Supersymmetric fermions on an octahedron

Spinless fermions may not occupy both ends of a bond, and the bonds are 1–2, 1–3, 1–4, 1–5, 2–3, 2–4, 2–6, 3–5, 3–6, 4–5, 4–6, 5–6. Pᵢ projects on the states with all neighbours of i empty, and H = Σᵢ λᵢ²Pᵢ + Σ λᵢλⱼ(Pᵢc†ᵢcⱼPⱼ + h.c.), the second sum over bonds. Find the lowest eigenvalue E₀, and the particle numbers N at which it occurs, for
  (a) λ = (1, 1, 1, 1, 1, 1)
  (b) λ = (2, 3, 3, 3, 3, 2)
  (c) λ = (1, 1, 2, 2, 1, 1)
  (d) λ = (2, 1, 1, 2, 2, 1)

(a) Q = Σ λᵢcᵢPᵢ has Q² = 0 and QQ† + Q†Q = H. So H ≥ 0, and Q pairs every state of positive energy with one of the other parity. Counting configurations by N gives Witten's index 1 − 6 + 3 = −2, so E₀ = 0. With kets listing the occupied sites, created in ascending order, Q|i⟩ = λᵢ|∅⟩ and
  Q|16⟩ = −|1⟩ + |6⟩; Q|25⟩ = −|2⟩ + |5⟩; Q|34⟩ = −|3⟩ + |4⟩
On N = 1 to 2, Q has the ranks 1, 3, whatever the λ, as rescaling each ket by the product of its λᵢ shows. A sector has as many zero-energy states as configurations, minus the ranks of Q into it and out of it. At N = 1 the number of zero-energy states is 6 − 1 − 3 = 2, such as |2⟩ − |3⟩ − |4⟩ + |5⟩. On that state Q gives the coefficients 1 − 1 − 1 + 1 on |∅⟩, and Q† gives −1 + 1 on |25⟩, 1 − 1 on |34⟩. All these sums vanish. So E₀ = 0, and it occurs only at N = 1.

(b) Now
  Q|16⟩ = −2|1⟩ + 2|6⟩; Q|25⟩ = −3|2⟩ + 3|5⟩; Q|34⟩ = −3|3⟩ + 3|4⟩
On N = 1 to 2, Q has the ranks 1, 3. At N = 1 the number of zero-energy states is 6 − 1 − 3 = 2, such as |2⟩ − |3⟩ − |4⟩ + |5⟩. On that state Q gives the coefficients 3 − 3 − 3 + 3 on |∅⟩, and Q† gives −3 + 3 on |25⟩, 3 − 3 on |34⟩. All these sums vanish. So E₀ = 0, and it occurs only at N = 1.

(c) Now
  Q|16⟩ = −|1⟩ + |6⟩; Q|25⟩ = −|2⟩ + |5⟩; Q|34⟩ = −2|3⟩ + 2|4⟩
On N = 1 to 2, Q has the ranks 1, 3. At N = 1 the number of zero-energy states is 6 − 1 − 3 = 2, such as 2|2⟩ − |3⟩ − |4⟩ + 2|5⟩. On that state Q gives the coefficients 2 − 2 − 2 + 2 on |∅⟩, and Q† gives −2 + 2 on |25⟩, 2 − 2 on |34⟩. All these sums vanish. So E₀ = 0, and it occurs only at N = 1.

(d) Now
  Q|16⟩ = −|1⟩ + 2|6⟩; Q|25⟩ = −2|2⟩ + |5⟩; Q|34⟩ = −2|3⟩ + |4⟩
On N = 1 to 2, Q has the ranks 1, 3. At N = 1 the number of zero-energy states is 6 − 1 − 3 = 2, such as |2⟩ − |3⟩ − 2|4⟩ + 2|5⟩. On that state Q gives the coefficients 1 − 1 − 4 + 4 on |∅⟩, and Q† gives −2 + 2 on |25⟩, 2 − 2 on |34⟩. All these sums vanish. So E₀ = 0, and it occurs only at N = 1.